The kinetic energy of H₃GeCl from density matrices under an energy cap

H₃GeCl has Ge–Cl in that order along the threefold axis z, and one H in the yz plane. It has Ge–H = 1.54 Å, Ge–Cl = 2.18 Å and ∠HGeCl = 108°. Ĥ is the Coulomb Hamiltonian of 6 electrons (46 more are frozen) in 7 orbitals: 12a₁² 7e⁴ of Hartree–Fock (RHF) in cc-pVDZ, and the 4 virtual combinations closest to the STO-3G space. Its rounded integrals define a finite-basis problem, not the continuum one. Energies are in mEh, with totals counted from E(RHF) = −2536.618 Eh. The Fock levels are 12a₁ −504 (67% on Cl), 7e −441 (76% on Cl), 13a₁ 233 (64% on Ge), 14a₁ 360 (51% on H) and 8e 417 (60% on Ge). Percentages are uncertified weights of orbitals on sets of like atoms and, below, of vectors in excitations i → a of the RHF determinant (only the largest are listed).

ψ is the lowest of 260 ¹A′ states (in Cs), and A is the kinetic energy, ½Σp² over the 6 active electrons (in Eh). Operators are projected on these states. Enclose ⟨A⟩ in ψ by semidefinite programs over the 365 elements of the one- and two-electron density matrices, given the electron number N, the spin S and an upper bound U on the energy. Bounds are rounded outwards. Widths are taken from the printed bounds; other table entries, intermediate steps and diagnostics use unrounded values.

The one-electron matrix of A has the rounded eigenvalues 1.683 (×2), 1.72, 2.424, 2.852 (×2), 3.589. Filling the unrounded ones from either end with 3 pairs gives A₋ = 10.17 ≤ A ≤ A₊ = 18.59. Shell by shell, RHF gives 2×2.102 (12a₁) + 4×1.977 (7e) ≈ 12.11. Every state has ⟨O†O⟩ ≥ 0 for O ~ aa (D), a†a† (Q) and a†a (G), and ⟨O†O + OO†⟩ ≥ 0 for aaa (T1) and a†aa (T2). For O ~ a†a that keep its spin and spatial symmetry, the eigenstate ψ also obeys 11 Brillouin equations ⟨[Ĥ, O]⟩ = 0 (B) and, being the lowest, stability, ⟨[O†, [Ĥ, O]]⟩ ≥ 0 (St). So ⟨A⟩ lies between the extremes of A over all density matrices that pass these tests and have ⟨Ĥ⟩ ≤ U; no gap is needed. With U = −9.64, from full CI, verified dual solutions give these intervals, whose widths are in units of 0.0200, the distance from RHF's 12.1096 to the uncertified true 12.0896:
conditions | largest block | seconds | energy ≥ | ⟨A⟩ | width
D and occupations ≤ 2 | 18 | 0.48 | −134 | [10.96, 13.25] | 110
DQ | 18 | 0.43 | −19.0 | [11.72, 12.34] | 31
DQG | 29 | 1.5 | −9.93 | [12.03, 12.15] | 6.0
DQG + B | 29 | 1.5 | −9.93 | [12.082, 12.095] | 0.65
DQG + T1 + T2 | 185 | 31 | −9.649 | [12.080, 12.099] | 0.95
DQG + T1 + T2 + B | 185 | 32 | −9.649 | [12.0886, 12.0907] | 0.10

B removes 89% of the DQG width. It cannot raise the energy bound, since the relaxed set is closed under orbital rotations. T1 and T2 take the distance from that bound to U from 0.29 to 0.009, for which a square-root law predicts a width of 0.12×√(0.009/0.29) ≈ 0.021; it is 0.019. Keeping occupations between 0 and 2, DQG + B gives [12.074, 12.104] without D, [12.080, 12.101] without Q and [11.94, 12.11] without G.

On states of this N and S, with the squares O†O sorted by O's spin, the DQG certificates read, with rounded multipliers, A − 12.03 ⪰ 0.0926(U − Ĥ) + squares, whose mean in ψ includes 59% from singlet G, 21% from triplet G and 9.9% from triplet D; and 12.15 − A ⪰ 0.0957(U − Ĥ) + squares, whose mean in ψ includes 58% from singlet G, 21% from triplet G and 8.0% from triplet D. DQG's extreme one-electron density matrices (uncertified) differ most in:
element | of A | at the minimum | in ψ | at the maximum
12a₁–13a₁ | 0.587 | −0.034 | −0.016 | 0.0004
7e–8e | 0.507 | −0.024 | −0.009 | 0.005
12a₁–14a₁ | 0.242 | −0.008 | −0.0004 | 0.008
8e (one orbital) | 2.559 | 0.002 | 0.002 | 0.002
The minimum has |⟨[Ĥ, O]⟩| = 24 for the rotation of 12a₁ into 13a₁, and a violated doublet T2 condition, led by a†(12a₁) a(12a₁) a(13a₁). The maximum has |⟨[Ĥ, O]⟩| = 24 for the rotation of 12a₁ into 13a₁, and a violated doublet T2 condition, led by a†(12a₁) a(12a₁) a(13a₁).

Looser caps give these intervals, beside the extremes over genuine states under the same cap:
cap U | all ¹A′ states (uncertified) | DQG | DQG + B | DQG + B + St
none | – | [10.17, 18.59] | [12.03, 15.98] | [12.03, 15.32]
0 (RHF) | [11.79, 12.42] | [11.78, 12.42] | [12.063, 12.146] | [12.063, 12.146]
−9.5 (CISD) | [12.052, 12.128] | [12.02, 12.16] | [12.081, 12.097] | [12.081, 12.097]
−9.64 (full CI) | [12.084, 12.095] | [12.03, 12.15] | [12.082, 12.095] | [12.082, 12.095]

Under the RHF and CISD caps, DQG + B gives a narrower interval than perfect knowledge of which density matrices belong to states would. With no cap, B and St leave 39% of DQG's interval, and B alone 47%. The RHF value, 12.109603, is first excluded by DQG + B, and DQG + T1 + T2 + B proves that correlation in this space lowers ⟨A⟩ by 0.0189 to 0.0211 Eh.